The C1–C2 spin correlation in [3]dendralene from energy bounds alone

[3]Dendralene, C₆H₈, is the planar all-trans zigzag CH₂–CH–C(CH₂)–CH–CH₂, numbered 1 to 5 in that order, with C6 on C3. Its chain bonds lie in the yz plane at ±30° to +y, with the even atoms towards +z, and all its angles are 120°. Its bonds, and their symmetric copies, are C1–C2 = 1.35, C2–C3 = 1.50, C3–C6 = 1.36 and C–H = 1.09 Å. Ĥ is the Coulomb Hamiltonian of 6 π electrons (38 more are frozen) in 6 orbitals: π₁² π₂² π₃² of Hartree–Fock (RHF) in cc-pVDZ, and the 3 virtual π combinations closest to the STO-3G space. Its rounded integrals define a finite-basis problem, not the continuum one. Energies are in mEh, with totals counted from E(RHF) = −231.798 Eh. The Fock levels are π₁ −464 (33% on C3), π₂ −372, π₃ −296 (36% on C6), π₄ 195 (34% on C6), π₅ 284 and π₆ 417 (35% on C3). Percentages are uncertified weights of orbitals on atoms and, below, of vectors in excitations i → a of the RHF determinant (only the largest are listed).

ψ is the lowest of 95 ¹A₁ states (in C₂v), and A is the C1–C2 spin correlation, the scalar product of the π spins on the two atoms, averaged over its C₂v images. Operators are projected on these states. Atomic orbitals are the valence STO-3G functions, projected on the active orbitals and Löwdin-orthogonalized. Enclose ⟨A⟩ in ψ from the concavity of the lowest energy of Ĥ + λA, using a sharp floor under the second level and these trial states, found anew at each λ in fixed orbitals: configuration interaction truncated by excitation rank. Bounds are rounded outwards. Widths are taken from the printed bounds; other table entries, intermediate steps and diagnostics use unrounded values.

As exceptions, the worked example's bounds on ⟨A⟩, its δ, each λ* and ratios quoted in the text come from the printed numbers. The Ritz bound U is rounded up, and Temple's L down.

The RHF value is −0.348. A's spectrum lies between A₋ = −0.75 and A₊ = 0.25. With ψ as a trial state, the lowest ¹A₁ level of Ĥ + λ(A + 0.35) obeys E₀(λ) ≤ E₀(0) + λ(⟨A⟩ + 0.35). So ⟨A⟩ is enclosed by a Ritz bound U ≥ E₀(0) and Temple's L = E − σ²/(β − E) ≤ E₀(±λ), where E and σ are a trial state's mean energy and spread. β is the second level (at λ = 0, 29% π₃² → π₄²) rounded down, and is proved by an untimed Cholesky factorization after lifting the lowest state. λ is in mEh.

CISDT (64 functions) has U = −74.9. At λ = 500, L = −150.38 − 153.37²/(260 + 150.38) ≈ −207.7, so ⟨A⟩ ≥ −0.35 + (−207.7 + 74.9)/500 ≈ −0.62. At λ = −500, L = −40.22 − 27.817²/(38 + 40.22) ≈ −50.2, so ⟨A⟩ ≤ −0.35 + (−74.9 + 50.2)/500 ≈ −0.39.
λ | E | σ | β | L | ⟨A⟩
−2000 | −812.9 | 139 | −432 | −863.9 | ≤ 0.05
−1000 | −227.4 | 133 | −68 | −339.2 | ≤ −0.08
−500 | −40.2 | 27.8 | 38 | −50.2 | ≤ −0.39
−200 | −55.0 | 58.0 | 192 | −68.7 | ≤ −0.38
−100 | −64.1 | 69.7 | 227 | −80.9 | ≤ −0.29
0 | −75.0 | 82.2 | 253 | −95.6 | –
100 | −87.4 | 95.3 | 273 | −112.6 | ≥ −0.73
200 | −101.3 | 109 | 279 | −132.6 | ≥ −0.64
500 | −150.4 | 153 | 260 | −207.7 | ≥ −0.62
1000 | −250.4 | 235 | 174 | −380.2 | ≥ −0.66
2000 | −488.2 | 411 | −108 | −931.6 | ≥ −0.78

Summed over excited states, the uncertified curvature −E₀″(0) is χ = 2×0.0590²/333 (29% π₃² → π₄²) + 2×0.0838²/562 (58% π₃ → π₆) + 2×0.154²/695 (19% π₁ π₂ → π₄ π₅) + 2×0.0887²/960 (17% π₁ π₂ → π₅ π₆) + … ≈ 0.000192. If the uncertainty δ = U − L(0) = 20.7 and χ stayed constant, ±λ would give a width of 2δ/λ + χλ, which is least, 0.18, at λ* = √(41.4/0.000192) ≈ 460. Of the actual 0.23, rounding aside, about 46% comes from the errors of L, 45% from curvature and the rest from the error of U. Upper bounds E cannot replace L: doing so at λ = ±100 would claim [−0.4744, −0.4584], and miss the true −0.4819.

For each trial space, trying round λ in a range set by λ*, the excitation gap and A's spread, and with the width in units of 0.134, the distance from RHF's −0.348 to the uncertified true −0.482:
trial | dimension | ms each | δ | λ* | best λ tried | lower | upper | width
RHF | 1 | <0.1 | 230 | 1500 | 500, −200 | A₋ | A₊ | 7.5
CISD | 31 | 0.4 | 21 | 470 | ±500 | −0.62 | −0.39 | 1.7
CISDT | 64 | 0.3 | 21 | 460 | ±500 | −0.62 | −0.39 | 1.7
CISDTQ | 89 | 0.6 | 0.62 | 80 | ±100 | −0.500 | −0.467 | 0.25
CISDTQ5 | 94 | 0.6 | 0.54 | 75 | ±100 | −0.499 | −0.468 | 0.23

From CISDT to CISDTQ5, δ shrinks 39-fold and the width 7.4-fold. The RHF value, −0.3479, is first excluded by CISD, and CISDTQ5 proves that correlation in this space lowers ⟨A⟩ by 0.120 to 0.152. ⟨A⟩ is negative, as CISD is the first to prove. Since separable states of two orbitals cannot go below −1/4, these two are entangled.

Varying C3–C6, with new orbitals but λ kept near its best value above, CISDTQ5 gives:
C3–C6 | RHF value | β − U | δ | λ | lower | upper
1.20 Å | −0.35 | 384 | 0.37 | ±50 | −0.503 | −0.478
1.36 Å | −0.35 | 333 | 0.54 | ±100 | −0.499 | −0.468
1.50 Å | −0.34 | 292 | 0.74 | ±100 | −0.495 | −0.458
1.60 Å | −0.34 | 270 | 0.91 | ±100 | −0.493 | −0.451